A Landau-level droplet of five spin-polarized fermions at L = 16 with inverse-square repulsion: bounds from smaller clusters

Five spin-polarized fermions in the plane are restricted to one Landau level, with orbitals of angular momentum 0, 1, 2, … and total angular momentum L = 16, which leaves 10 states. A pair of relative angular momentum m (odd) has the energy V_m = 1/m, which is 1/r² in the lowest level, scaled. Bound the least interaction energy E.

Bounds are rounded outwards (lower ones down, upper ones up), the certificate's constant down, and the first term of each S(x) up. Gaps come from the printed numbers.

The energy is Σ V_m n_m, where n_m ≥ 0 is the mean number of pairs with that m, so conditions on the n_m bound it from below. The m of the 10 pairs sum to 5/2 times the part of L that isn't in the centre of mass, so Σ m n_m ≤ 5·16/2 = 40, a mean m ≤ 4. The optimum, on the convex hull of V_m, is n₃ = 5 and n₅ = 5, with V₃ = 1/3 and V₅ = 0.2, so E ≥ 5·(1/3) + 5·0.2 → 2.66.

The guiding-centre structure factor at wave number √x is a mean square. Averaged over directions, that says S(x) = 2.5 exp(x/2) + Σ n_m L_m(x) ≥ 0, with Laguerre's L_m. With the first term rounded up, that optimum has S(0.8) ≈ 3.73 + 5·(−0.525) + 5·(−0.571) ≈ −1.8. Imposing it at 19 points up to x = 5 gives 3.47, at n₁ ≈ 0.949, n₃ ≈ 6.64, n₇ ≈ 1.29 and n₉ ≈ 1.12 (rounded afterwards). The rounded certificate is V_m ≥ 1.0731 − 0.12 m + 0.23 L_m(0.8) + 0.39 L_m(1) for m = 1, 3, …, 15, so E ≥ 10·1.0731 − 0.12·40 − 0.23·3.73 − 0.39·4.13 ≥ 3.46. The unrounded certificate, which isn't printed, proves the stronger 3.47.

Clusters give another bound. Let e_k(M) be the least energy of k particles with angular momentum M. Any k of the five have the same energy per pair as the whole, and a mean internal M ≤ 16(k − 1)/4, so the lower convex hull of e_k over all M ≤ 16 bounds that energy. Only M near the mean are listed, but the hull also takes in the others, bounded by diagonalization or by the hull for k − 1.
k = 3, mean M ≤ 8: for M = 3 to 13, e₃ ≥ 2.5, 2.5, 2, 1.3, 1.3, 1.3, 0.7543, 0.7543, 0.7236, 0.55, 0.55. The one internal state at M = 6 has (9 V₁ + 30 V₃ + 9 V₅)/16. The hull rests on M = 6 and 9, so E ≥ (10/3)·[(1/3)·1.3 + (2/3)·0.7543] ≥ 3.12.
k = 4, mean M ≤ 12: for M = 7 to 16, e₄ ≥ 4.3333, 3.9333, 3.3333, 2.7362, 2.7362, 2.4621, 2.4107, 1.817, 1.817, 1.7725. The hull rests on M = 10 and 14, so E ≥ (10/6)·[(1/2)·2.7362 + (1/2)·1.817] ≥ 3.79.

From above, the best single configuration, in the orbitals 1, 2, 3, 4, 6, has n₁, n₃, …, n₁₅ ≈ 3.15, 2.75, 2.30, 1.31, 0.49, 0, 0, 0 and, from all its unrounded n_m, E ≤ 4.77. Diagonalization gives 2.79, 3.11, 2.24, 1.32, 0.50, 0.04, 0, 0 and E ≤ 4.53, with one unit of L in the centre of mass.
bound | largest matrix | E ≥ | gap/4.53 | time
pairs | 1 | 2.66 | 41% | –
pairs and S(x) | 1 | 3.47 | 23% | 2 ms
k = 3 | 14 | 3.12 | 31% | 10 ms
k = 4 | 23 | 3.79 | 16% | 8 ms

For L = 13 to 18, the best of these methods, rerun at each L, put E in [4.72, 5.56], [4.36, 5.01], [4.08, 4.53], [3.79, 4.53], [3.50, 4.30], [3.21, 3.79].